Ring puckering of 1,1-difluorocyclobutane

Let x measure the puckering of the four-membered ring in 1,1-difluorocyclobutane (SMILES FC1(F)CCC1), as mass-weighted distance from planarity along a relaxed path, in units of 2.3 √u Å. In cm⁻¹, on the whole line,

H = −3.19 d²/dx² + V, V = −943.7x² + 423.7x⁴ + 59.3x⁶.

V was fitted to MP2/def2-TZVP energies for |x| ≤ 1.4 (rms error 2 cm⁻¹); the rounded numbers define H. Bound the lowest even and odd levels, E₀ and E₁, and their difference δ. All claims are about this model, not about experiment.

Bounds, including derived ones and any figure marked "at most", are rounded outwards (lower ones down, upper ones up). Widths, ratios and the percentage come from the printed numbers.

V has minima of −463.49 at x = ±0.965, with harmonic quantum 167.4. A tangent to V as a function of x² is an oscillator that lies under it:

V ≈ −464.38 + 0.958727x² + (534.27 + 59.3x²)(x² − 0.9323)².

Dropping the last term gives E₀ ≥ −462.7, from −464.38 + √(3.19·0.958727). That falls short of the best upper bound below by 99% of the zero-point energy, 81.65. The tangent at x² = 0.938 gives E₁ ≥ −455.9, from −470.67 + 3√(3.19·7.68545).

Bazley and Fox keep part of what was dropped: R² ≥ RPR for any projector P. For that take

V = −2966.8716 + 1620.379x² + (672.76 + 59.3x²)(x² − 2.1)².

Its oscillator has states |n⟩ at −2966.8716 + 71.8958(2n + 1), and R = x² − 2.1 has ⟨n|R|n⟩ = 0.02218(2n + 1) − 2.1 and ⟨n + 2|R|n⟩ = 0.02218√((n + 1)(n + 2)). The rest of V is 672.76R² + 59.3(xR)². With P on the first N states of a given parity (in the last square, on x times those), only finitely many levels move. For N = 1, R|0⟩ = −2.078|0⟩ + 0.03137|2⟩ and xR|1⟩ = −0.3029|0⟩ − 0.4143|2⟩ + 0.01619|4⟩, so the even block is

[15.0, −36.4, −0.3; −36.4, −2596.6, −0.4; −0.3, −0.4, −2319.8],

with lowest eigenvalue at least −2598; the first unmoved even level is −2032. The smaller of the two bounds E₀, and is still below the tangent bound. Upper ends in the table are Ritz values in the same N + 2 states.

N | E₀ | E₁ | δ | width/final δ | time
1 | [−2598, −100] | [−2454, −136] | [−2354, 2462] | 1.6×10⁷ | 7 ms
3 | [−2008, −244] | [−1867, −273] | [−1623, 1735] | 1.1×10⁷ | 8 ms
6 | [−1143, −364] | [−1004, −372] | [−640, 771] | 4700000 | 10 ms
9 | [−386.8, −381.8] | [−382.10, −381.83] | [−0.3, 5.0] | 18000 | 20 ms
12 | [−381.8489, −381.8391] | [−381.8408, −381.8389] | [−0.002, 0.010] | 40 | 20 ms
15 | [−381.839240, −381.839224] | [−381.8389295, −381.8389273] | [0.000294, 0.000313] | 0.064 | 30 ms
18 | [−381.839224589, −381.839224576] | [−381.838927395, −381.838927390] | [0.000297181, 0.000297199] | 6.1×10⁻⁵ | 30 ms

The two brackets separate at N = 15. At N = 6 the lower bound on E₀ is off by at most 770 and the upper one by at most 18. The last row also gives E₂ in [−228.67823, −228.67822] and E₃ in [−228.62938, −228.62937]. Since E₀ < V(0) = 0, the ground state of 1,1-difluorocyclobutane dips at planarity; the higher eigenvalues of the last row's matrices show that exactly 7 levels lie below the barrier. The splitting is 8.9092 to 8.9099 MHz. E₃ − E₂ is 160 times δ. The semiclassical estimate 167.4·exp(−12.056)/√(eπ) = 0.000333, with the barrier integral at the harmonic level, is 1.12 times δ.

With the same V and other masses, and R chosen afresh for each:

change | kinetic coefficient | N | E₀ | δ | lower end/0.000297181
D for H throughout | 2.25 | 24 | [−394.628, −394.627] | [1.3911×10⁻⁵, 1.3912×10⁻⁵] | 0.0468
T for H throughout | 1.76 | 24 | [−402.433, −402.432] | [1.1520×10⁻⁶, 1.1522×10⁻⁶] | 0.00388

Gaps and ratios use the printed bounds unless stated. Intermediate decimals and uncertified values are each rounded from full precision. The final bounds are the row N = 18, and the worked block is the row N = 1.